Checking a proposed bound for ten Pauli strings on five qubits

Each site has a spin ½ with Pauli matrices X, Y, Z, and a string is a product of these. A bound on the lowest eigenvalue E₀ is claimed by adding the numbered lines. Is the proof sound, and is the claim true?
  (a) H = Z₃ + 2Y₁Z₃ + 2Y₁Z₄ − X₂Z₃ − X₂Z₄ − 2X₃X₅ + 2Z₄X₅ − 2Z₄Y₅ − 2Z₁X₂Z₄ + Z₁Z₂Z₄
    (1) Z₃ ≥ −1
    (2) 2Y₁Z₃ − 2X₃X₅ ≥ −2√2, as these anticommute
    (3) −X₂Z₃ ≥ −1
    (4) 2Y₁Z₄ − 2Z₁X₂Z₄ + Z₁Z₂Z₄ ≥ −3, as these anticommute
    (5) −X₂Z₄ ≥ −1
    (6) 2Z₄X₅ − 2Z₄Y₅ ≥ −2√2, as these anticommute
    Claim: E₀ ≥ −6 − 4√2
  (b) H = −Z₃ + Y₁Z₃ + Y₁Z₄ − X₂Z₃ − X₂Z₄ + X₃X₅ + Z₄X₅ − Z₄Y₅ + Z₁X₂Z₄ + Z₁Z₂Z₄
    (1) −Z₃ ≥ −1
    (2) −X₂Z₃ + X₃X₅ ≥ −√2, as these anticommute
    (3) Y₁Z₃ + Y₁Z₄ + Z₁X₂Z₄ + Z₁Z₂Z₄ ≥ −2, as these anticommute
    (4) −X₂Z₄ ≥ −1
    (5) Z₄X₅ − Z₄Y₅ ≥ −√2, as these anticommute
    Claim: E₀ ≥ −4 − 2√2
  (c) H = −Z₃ − Y₁Z₃ + 2Y₁Z₄ + 2X₂Z₃ − 2X₂Z₄ − X₃X₅ − Z₄X₅ + 2Z₄Y₅ + 2Z₁X₂Z₄ − Z₁Z₂Z₄
    (1) −Z₃ ≥ −1
    (2) −Y₁Z₃ ≥ −1
    (3) 2X₂Z₃ − X₃X₅ ≥ −2, as when one string is ±1 the rest have mean 0
    (4) 2Y₁Z₄ + 2Z₁X₂Z₄ − Z₁Z₂Z₄ ≥ −2, as when one string is ±1 the rest have mean 0
    (5) −2X₂Z₄ ≥ −2
    (6) −Z₄X₅ + 2Z₄Y₅ ≥ −2, as when one string is ±1 the rest have mean 0
    Claim: E₀ ≥ −10

Proved bounds are rounded outwards (lower ones down, upper ones up). Percentages come from the rounded numbers as printed.

(a) Line by line:
(1) (Z₃)² = 1, so the minimum is −1.
(2) (2Y₁Z₃ − 2X₃X₅)² = 8, so the minimum is −2√2.
(3) (−X₂Z₃)² = 1, so the minimum is −1.
(4) (2Y₁Z₄ − 2Z₁X₂Z₄ + Z₁Z₂Z₄)² = 9, so the minimum is −3.
(5) (−X₂Z₄)² = 1, so the minimum is −1.
(6) (2Z₄X₅ − 2Z₄Y₅)² = 8, so the minimum is −2√2.
The left sides add up to H. So the proof is sound, and E₀ ≥ −6 − 4√2 ≥ −11.6569.

For an upper bound, take these blocks side by side (unnormalized, with Z = 1 on ↑):
  5|↑↓⟩ + 3i|↓↓⟩ on sites 1 and 4, with ⟨Y₁⟩ = 15/17, ⟨Z₄⟩ = −1, ⟨Y₁Z₄⟩ = −15/17, ⟨Z₁Z₄⟩ = −8/17
  5|↑⟩ − 4|↓⟩ on site 2, with ⟨X₂⟩ = −40/41, ⟨Z₂⟩ = 9/41
  |↑↑⟩ + (1 + i)|↑↓⟩ + (5 + 5i)|↓↑⟩ + 7|↓↓⟩ on sites 3 and 5, with ⟨Z₃⟩ = −16/17, ⟨X₅⟩ = 12/17, ⟨Y₅⟩ = −2/3, ⟨X₃X₅⟩ = 1/3
A term's mean is the product of its parts' means in the blocks. This gives ⟨H⟩ = −16/17 + 2·(15/17)·(−16/17) + 2·(−15/17) − (−40/41)·(−16/17) − (−40/41)·(−1) − 2·(1/3) + 2·(−1)·(12/17) − 2·(−1)·(−2/3) − 2·(−8/17)·(−40/41) + (−8/17)·(9/41) ≤ −10.6938.

Hence −11.6569 ≤ E₀ ≤ −10.6938, a gap of 9.0% of the trial energy's depth below the spectrum's mean (at 0). Numerically (uncertified) E₀ ≈ −10.7956, so the lower bound has 89% of the slack.

(b) Line by line:
(1) (−Z₃)² = 1, so the minimum is −1.
(2) (−X₂Z₃ + X₃X₅)² = 2, so the minimum is −√2.
(3) Y₁Z₃ and Y₁Z₄ commute, and leave the cross term 2(Y₁Z₃)(Y₁Z₄) = 2Z₃Z₄. The square is 4 + 2Z₃Z₄, so the minimum is −√6, not −2.
(4) (−X₂Z₄)² = 1, so the minimum is −1.
(5) (Z₄X₅ − Z₄Y₅)² = 2, so the minimum is −√2.
The left sides add up to H. With line (3) corrected, the argument proves only E₀ ≥ −1 − √2 − √6 − 1 − √2 = −2 − 2√2 − √6 ≥ −7.2780, against the claimed −4 − 2√2 ≈ −6.8284.

For an upper bound, take these blocks side by side:
  3i|↑↑↑⟩ + 4i|↑↓↑⟩ + 6|↓↑↑⟩ + 5|↓↓↑⟩ on sites 1, 2 and 4, with ⟨Y₁⟩ = ⟨Y₁Z₄⟩ = −38/43, ⟨X₂⟩ = ⟨X₂Z₄⟩ = 42/43, ⟨Z₄⟩ = 1, ⟨Z₁X₂Z₄⟩ = −18/43, ⟨Z₁Z₂Z₄⟩ = −9/43
  7|↑↑⟩ + (−5 + 5i)|↑↓⟩ + (1 − i)|↓↑⟩ − |↓↓⟩ on sites 3 and 5, with ⟨Z₃⟩ = 16/17, ⟨X₅⟩ = −12/17, ⟨Y₅⟩ = 2/3, ⟨X₃X₅⟩ = −1/3
This gives ⟨H⟩ = −16/17 + (−38/43)·(16/17) − 38/43 − (42/43)·(16/17) − 42/43 − 1/3 − 12/17 − 2/3 − 18/43 − 9/43 = −5034/731 ≤ −6.8864. That is below the claimed bound, so the claim is false.

Hence −7.2780 ≤ E₀ ≤ −6.8864, a gap of 5.7% of the trial energy's depth below the spectrum's mean (at 0). Numerically E₀ ≈ −6.9149, so the lower bound has 93% of the slack.

(c) Line by line:
(1) (−Z₃)² = 1, so the minimum is −1.
(2) (−Y₁Z₃)² = 1, so the minimum is −1.
(3) (2X₂Z₃ − X₃X₅)² = 5, so the minimum is −√5, not −2. It is reached where no one string is ±1.
(4) (2Y₁Z₄ + 2Z₁X₂Z₄ − Z₁Z₂Z₄)² = 9, so the minimum is −3, not −2. It is reached where no one string is ±1.
(5) (−2X₂Z₄)² = 4, so the minimum is −2.
(6) (−Z₄X₅ + 2Z₄Y₅)² = 5, so the minimum is −√5, not −2. It is reached where no one string is ±1.
The left sides add up to H. With lines (3), (4) and (6) corrected, the argument proves only E₀ ≥ −1 − 1 − √5 − 3 − 2 − √5 = −7 − 2√5 ≥ −11.4722, against the claimed −10.

For an upper bound, take these blocks side by side:
  −3i|↑↑↓⟩ + 3i|↑↓↓⟩ + 6|↓↑↓⟩ − 5|↓↓↓⟩ on sites 1, 2 and 4, with ⟨Y₁⟩ = 66/79, ⟨X₂⟩ = −78/79, ⟨Z₄⟩ = −1, ⟨Y₁Z₄⟩ = −66/79, ⟨X₂Z₄⟩ = 78/79, ⟨Z₁X₂Z₄⟩ = −42/79, ⟨Z₁Z₂Z₄⟩ = 11/79
  6|↑↑⟩ + (−3 + 5i)|↑↓⟩ + |↓↓⟩ on sites 3 and 5, with ⟨Z₃⟩ = 69/71, ⟨X₅⟩ = −36/71, ⟨Y₅⟩ = 60/71, ⟨X₃X₅⟩ = 12/71
This gives ⟨H⟩ = −69/71 − (66/79)·(69/71) + 2·(−66/79) + 2·(−78/79)·(69/71) − 2·(78/79) − 12/71 − (−1)·(−36/71) + 2·(−1)·(60/71) + 2·(−42/79) − 11/79 ≤ −10.9170. That is below the claimed bound, so the claim is false.

Hence −11.4722 ≤ E₀ ≤ −10.9170, a gap of 5.1% of the trial energy's depth below the spectrum's mean (at 0). Numerically E₀ ≈ −10.9999, so the lower bound has 85% of the slack.